Two electrons on a sphere around a magnetic monopole, between two solvable couplings

Two electrons on a sphere that is pierced evenly by three flux quanta have H = ½(π₁² + π₂²) + V, with V = 10/r along the chord r, for unit radius. For a radius of 10 bohr the energy is E/100 hartree. The π are kinetic momenta, every Landau level is kept, and there is no Zeeman term. E is the lowest level with total angular momentum 0, whose states are spatially antisymmetric.

Bounds are rounded outwards (lower ones down, upper ones up), and λ's fraction of the way between the solvable couplings is rounded down. Relative errors come from the printed numbers.

Write the state as f(r) times the free state in the lowest Landau level. On f, H = 3/2 + K + V, and means ⟨…⟩ have the weight r⁷ on [0, 2]. Here Krᵏ = ¼k(k + 8) rᵏ − k(k + 6) rᵏ⁻². With V = λ/r and ε = E − 3/2, f = Σcₖrᵏ needs k(k + 6)cₖ = λcₖ₋₁ + [¼(k − 2)(k + 6) − ε]cₖ₋₂, with c₀ = 1.

To end at degree 2 the series needs ε = 5, and then c₁ = (1/7)λ, c₂ = −5/16 + (1/112)λ² and c₃ = −(79/3024)λ + (1/3024)λ³. The largest zero of c₃, λ² = 79, λ ≈ 8.888194, gives the nodeless ground state f ≈ 1 + 1.270r + 0.3929r².

To end at degree 3 the series needs ε = 33/4, and then c₁ = (1/7)λ, c₂ = −33/64 + (1/112)λ², c₃ = −(205/4032)λ + (1/3024)λ³ and c₄ = 429/10240 − (23/11520)λ² + (1/120960)λ⁴. The largest zero of c₄, λ² = 483/4 + √9513, λ ≈ 14.77446, gives likewise f ≈ 1 + 2.111r + 1.433r² + 0.3153r³.

ε(λ) is concave, being a minimum of linear functions, and λ = 10 lies at least 0.18888 of the way from 8.888194 to 14.77446, so ε ≥ 5 + 0.18888 × 13/4 ≥ 5.6138. The two exact states, used as trial states, give the tangents 5 + 1.111806 × 0.555476 ≤ 5.61759 and 33/4 − 4.77446 × 0.549151 ≤ 5.62811, whose slopes are their means of 1/r.

At λ = 10 itself, take ε = 5.53, the best from a scan, and stop at degree 3, working with exact coefficients and rounding only for display:
f ≈ 1 + (10/7)r + 0.54723r² + 0.029134r³
(K + V − 5.53)f ≈ 0.001303r² + 0.07924r³.
Both are positive, so Barta gives ε ≥ 5.53.
With 5.92 and degree 2:
f ≈ 1 + (10/7)r + 0.52286r²
(K + V − 5.92)f ≈ −0.01429r − 0.4810r².
Their signs differ everywhere, so the mean energy is lower and ε ≤ 5.92.

⟨Krᵏ⟩ = 0 and ⟨r⟩ = 16/9 give ⟨r²⟩ = 16/5, ⟨r³⟩ = 64/11, ⟨r⁴⟩ = 32/3, ⟨r⁵⟩ = 256/13 and ⟨r⁶⟩ = 256/7. So Barta's unrounded f has ⟨f²⟩ ≈ 30.289, mean 5.53 + 0.0868395 and variance 0.000176. The series ends at degree 3 with one change of sign at λ ≈ 4.818, where the second level is therefore at least 33/4, and it rises with λ, so Temple subtracts 0.000176/(33/4 − 5.6168395).

Against the estimate ε ≈ 5.61681044 from 14 powers:
method | ε | relative error
chord | ≥ 5.6138 | 0.054%
series of degree 3 | ≥ 5.53 | 1.5%
Temple | ≥ 5.616772 | 0.00068%
better tangent | ≤ 5.61759 | 0.014%
series of degree 2 | ≤ 5.92 | 5.4%
mean of Barta's f | ≤ 5.616840 | 0.00053%
Hence 7.116772 ≤ E ≤ 7.116840.